Ground-state phase diagram of the 4-state Potts model on the rock-salt lattice

The infinite rock-salt lattice consists of the integer points (x, y, z), of type A where x + y + z is even and B where it is odd, with metric R² = x² + y² + z². Each site has one of 4 colours s, and H = Σ J δ(sᵢ, sⱼ), counting each pair once, with couplings labelled by symmetry class.

class | R² | example | pairs per site
1 | 1 | (0,0,0) to (1,0,0), A–B | 3
2 | 2 | (0,0,0) to (1,1,0), A–A | 3
2′ | 2 | (1,0,0) to (0,1,0), B–B | 3

Bound the ground-state energy per site, E₀, for all real J₁, J₂ and J₂′.

With spatial averages P = ⟨δ(sᵢ, sⱼ)⟩, the energy per site is E = 3J₁P₁ + 3J₂P₂ + 3J₂′P₂′. An inequality that holds in every state of a small cluster can be averaged over all the cluster's symmetry images. That makes it a linear constraint on these moments in any configuration, periodic or not. Below, a, b, c, … are the values on a cluster's sites, in order, and brackets give the classes of their pairs.

On the right triangle a (0,0,0), b (1,0,0), c (0,1,0) [ab, ac in class 1; bc in 2′], weights −1, 1, 1 give ⟨Σ N²⟩ = 3 − 4P₁ + 2P₂′ ≥ 1, or L₁ = 1 − 2P₁ + P₂′ ≥ 0. Here N is the total weight of the sites of one colour, and 4 integers with a given sum have the least Σ N² when as equal as possible.
On the right triangle a (0,0,0), b (1,0,0), c (1,1,0) [ab, bc in 1; ac in 2], weights 1, −1, 1 give ⟨Σ N²⟩ = 3 − 4P₁ + 2P₂ ≥ 1, or L₂ = 1 − 2P₁ + P₂ ≥ 0.
On the tetrahedron a (0,0,0), b (1,0,0), c (0,1,0), d (0,0,1) [ab, ac, ad in 1; bc, bd, cd in 2′], weights −1, 1, 1, 1 give ⟨Σ N²⟩ = 4 − 6P₁ + 6P₂′ ≥ 1+1, or L₃ = 1 − 3P₁ + 3P₂′ ≥ 0.
On the tetrahedron a (0,0,0), b (1,0,0), c (1,1,0), d (1,0,1) [ab, bc, bd in 1; ac, ad, cd in 2], weights 1, −1, 1, 1 give ⟨Σ N²⟩ = 4 − 6P₁ + 6P₂ ≥ 1+1, or L₄ = 1 − 3P₁ + 3P₂ ≥ 0.
On (0,0,0), (1,1,0), (0,0,1) [ac in 1; ab in 2; bc in a further class 3, with R² = 3], weights 1, −1, 1 give ⟨Σ N²⟩ = 3 + 2P₁ − 2P₂ − 2P₃ ≥ 1, or 1 + P₁ − P₂ − P₃ ≥ 0. On a (0,0,0), b (1,0,0), c (0,1,0), d (0,0,1), e (1,1,1) [ab, ac, ad in 1; bc, bd, be, cd, ce, de in 2′; ae in 3], unit weights give ⟨Σ N²⟩ = 5 + 6P₁ + 12P₂′ + 2P₃ ≥ 4+1+1+1, or −1 + 3P₁ + 6P₂′ + P₃ ≥ 0. Adding these two cancels P₃ and leaves L₅ = 4P₁ − P₂ + 6P₂′ ≥ 0.
On (0,0,0), (1,0,0), (1,1,1) [ab in 1; bc in 2′; ac in 3], weights 1, 1, −1 give ⟨Σ N²⟩ = 3 + 2P₁ − 2P₂′ − 2P₃ ≥ 1, or 1 + P₁ − P₂′ − P₃ ≥ 0. On a (0,0,0), b (1,0,0), c (1,1,0), d (1,0,1), e (0,1,1) [ab, bc, bd in 1; ac, ad, ae, cd, ce, de in 2; be in 3], unit weights give ⟨Σ N²⟩ = 5 + 6P₁ + 12P₂ + 2P₃ ≥ 4+1+1+1, or −1 + 3P₁ + 6P₂ + P₃ ≥ 0. Adding these two cancels P₃ and leaves L₆ = 4P₁ + 6P₂ − P₂′ ≥ 0.
On a (0,0,0), b (1,0,0), c (0,1,0), d (1,1,0), e (0,0,1), f (1,0,1), g (1,1,1), with [ab] for δ(a, b), add these lines, whose means follow the arrows:
  −4([ab] + [bd] + [bf]) − 6([ac] + [ae] + [cd] + [dg] + [ef] + [fg]) → −48P₁
  −([ad] + [af] + [df]) → −3P₂
  6([bc] + [be] + [bg] + [ce] + [cg] + [eg]) → 36P₂′
Over 4⁷ states the least sum is −21, so L₇ = 7 − 16P₁ − P₂ + 12P₂′ ≥ 0.
On a (0,0,0), b (1,0,0), c (0,1,0), d (1,1,0), e (0,0,1), f (1,0,1), g (0,1,1), add:
  −4([ab] + [ac] + [ae]) − 6([bd] + [bf] + [cd] + [cg] + [ef] + [eg]) → −48P₁
  6([ad] + [af] + [ag] + [df] + [dg] + [fg]) → 36P₂
  −([bc] + [be] + [ce]) → −3P₂′
Over 4⁷ states the least sum is −21, so L₈ = 7 − 16P₁ + 12P₂ − P₂′ ≥ 0.
On the cube a (0,0,0), b (1,0,0), c (0,1,0), d (1,1,0), e (0,0,1), f (1,0,1), g (0,1,1), k (1,1,1), add:
  −3([ab] + [ac] + [ae] + [bd] + [bf] + [cd] + [cg] + [dk] + [ef] + [eg] + [fk] + [gk]) → −36P₁
  −([ad] + [af] + [ag] + [df] + [dg] + [fg]) → −6P₂
  9([bc] + [be] + [bk] + [ce] + [ck] + [ek]) → 54P₂′
Over 4⁸ states the least sum is −15, so L₉ = 5 − 12P₁ − 2P₂ + 18P₂′ ≥ 0.
On the sites of L₉, add:
  −3([ab] + [ac] + [ae] + [bd] + [bf] + [cd] + [cg] + [dk] + [ef] + [eg] + [fk] + [gk]) → −36P₁
  9([ad] + [af] + [ag] + [df] + [dg] + [fg]) → 54P₂
  −([bc] + [be] + [bk] + [ce] + [ck] + [ek]) → −6P₂′
Over 4⁸ states the least sum is −15, so L₁₀ = 5 − 12P₁ + 18P₂ − 2P₂′ ≥ 0.

These, with the obvious P₁ ≥ 0, P₂ ≥ 0, 1 − P₂ ≥ 0, P₂′ ≥ 0 and 1 − P₂′ ≥ 0, enclose a polytope with 15 vertices. As E is linear, its least value at a vertex bounds E₀ from below.

vertex | k with Lₖ = 0 | P₁ | P₂ | P₂′ | E
I | 1, 2 | 1 | 1 | 1 | 3J₁ + 3J₂ + 3J₂′
II | – | 0 | 1 | 1 | 3J₂ + 3J₂′
III | 1, 2, 3, 4, 7, 8 | 2/3 | 1/3 | 1/3 | 2J₁ + J₂ + J₂′
IV | 5 | 0 | 1 | 1/6 | (6J₂ + J₂′)/2
V | 6 | 0 | 1/6 | 1 | (J₂ + 6J₂′)/2
VI | 1, 7 | 3/4 | 1 | 1/2 | (9J₁ + 12J₂ + 6J₂′)/4
VII | 2, 8 | 3/4 | 1/2 | 1 | (9J₁ + 6J₂ + 12J₂′)/4
VIII | 3, 7, 9 | 1/2 | 1 | 1/6 | (3J₁ + 6J₂ + J₂′)/2
IX | 4, 8, 10 | 1/2 | 1/6 | 1 | (3J₁ + J₂ + 6J₂′)/2
X | 3, 9 | 1/3 | 1/2 | 0 | (2J₁ + 3J₂)/2
XI | 4, 10 | 1/3 | 0 | 1/2 | (2J₁ + 3J₂′)/2
XII | 3, 4 | 1/3 | 0 | 0 | J₁
XIII | 5, 9 | 1/4 | 1 | 0 | (3J₁ + 12J₂)/4
XIV | 6, 10 | 1/4 | 0 | 1 | (3J₁ + 12J₂′)/4
XV | 5, 6 | 0 | 0 | 0 | 0

Periodic structures realize these:
I: colour 1 everywhere.
II: colour 1 on type A and colour 2 on type B.
III: colour 1 where y ≡ 0 mod 2; otherwise colour 2 (4-site cell).
IV: colour 1 where x + 3y − z ≡ 1 mod 6; colour 2 for 5; colour 3 for 3; otherwise colour 4 (6-site cell).
V: colour 1 where x + 3y − z ≡ 0 mod 6; colour 2 for 4; colour 3 for 2; otherwise colour 4 (6-site cell).
VI: colour 1 at (1,0,0); otherwise colour 2, with periods (2,0,0), (0,2,0), (0,0,2) (8-site cell).
VII: colour 1 at (0,0,0); otherwise colour 2, with periods (2,0,0), (0,2,0), (0,0,2) (8-site cell).
VIII: colour 1 at (1,0,0); colour 2 at (0,1,0); otherwise colour 3, with periods (2,0,0), (0,2,0), (0,0,2) (8-site cell).
IX: colour 1 at (0,0,0); colour 2 at (1,0,1); otherwise colour 3, with periods (2,0,0), (0,2,0), (0,0,2) (8-site cell).
X: colour 1 at (0,1,0); colour 2 at (1,0,0); colour 3 at (0,0,0), (0,0,1); otherwise colour 4, with periods (2,0,0), (0,2,0), (0,0,2) (8-site cell).
XI: colour 1 at (0,0,0); colour 2 at (0,1,1); colour 3 at (0,0,1), (1,0,1); otherwise colour 4, with periods (2,0,0), (0,2,0), (0,0,2) (8-site cell).
XII: colour 1 at (0,0,0), (0,1,0); colour 2 at (0,1,1), (1,1,1); colour 3 at (0,0,1), (1,0,1); otherwise colour 4, with periods (2,0,0), (0,2,0), (0,0,2) (8-site cell).
XIII: colour 1 at (1,0,0); colour 2 at (0,1,0); colour 3 at (0,0,1); otherwise colour 4, with periods (2,0,0), (0,2,0), (0,0,2) (8-site cell).
XIV: colour 1 at (0,0,0); colour 2 at (0,1,1); colour 3 at (1,1,0); otherwise colour 4, with periods (2,0,0), (0,2,0), (0,0,2) (8-site cell).
XV: colour 1 at (0,0,0), (1,1,1); colour 2 at (0,1,0), (1,0,1); colour 3 at (1,1,0), (0,0,1); otherwise colour 4, with periods (2,0,0), (0,2,0), (0,0,2) (8-site cell).

As all 15 are realized, the bound is always exact. A realized vertex is a ground state wherever no adjacent vertex (in brackets) is lower, for example:
IX: J₁ + J₂ ≥ 4J₂′ (III), 3J₁ + 4J₂ ≥ 0 (VII), J₁ + J₂ + 3J₂′ ≤ 0 (XI), 3J₁ + 2J₂ ≤ 0 (XIV).
X: J₁ + 3J₂ + J₂′ ≥ 0 (VIII), J₂ ≤ 0 (XII), 6J₂ ≥ J₁ (XIII).
XI: J₁ + J₂ + 3J₂′ ≥ 0 (IX), J₂′ ≤ 0 (XII), 6J₂′ ≥ J₁ (XIV).
XII: J₁ + J₂ + J₂′ ≥ 0 (III), J₂ ≥ 0 (X), J₂′ ≥ 0 (XI), J₁ ≤ 0 (XV).
XIII: 2J₂′ ≥ 3J₁ (IV), 3J₁ + 2J₂′ ≥ 0 (VIII), J₁ ≥ 6J₂ (X), J₁ + 4J₂ ≤ 0 (XV).
XIV: 2J₂ ≥ 3J₁ (V), 3J₁ + 2J₂ ≥ 0 (IX), J₁ ≥ 6J₂′ (XI), J₁ + 4J₂′ ≤ 0 (XV).
XV: 6J₂ + J₂′ ≥ 0 (IV), J₂ + 6J₂′ ≥ 0 (V), J₁ ≥ 0 (XII), J₁ + 4J₂ ≥ 0 (XIII), J₁ + 4J₂′ ≥ 0 (XIV).

The last table starts from the box in which each moment has its own range, and admits the Lₖ by cluster size. It counts the region's vertices and those that a structure realizes. The searches whose results were kept took 0.4 s.

inequalities | vertices | realized | relative volume
none | 8 | 3 | 1.67
up to 3 sites | 8 | 3 | 1.11
up to 4 sites | 11 | 5 | 1.03
up to 5 sites | 13 | 9 | 1.01
up to 7 sites | 15 | 13 | 1.004
up to 8 sites | 15 | 15 | 1.000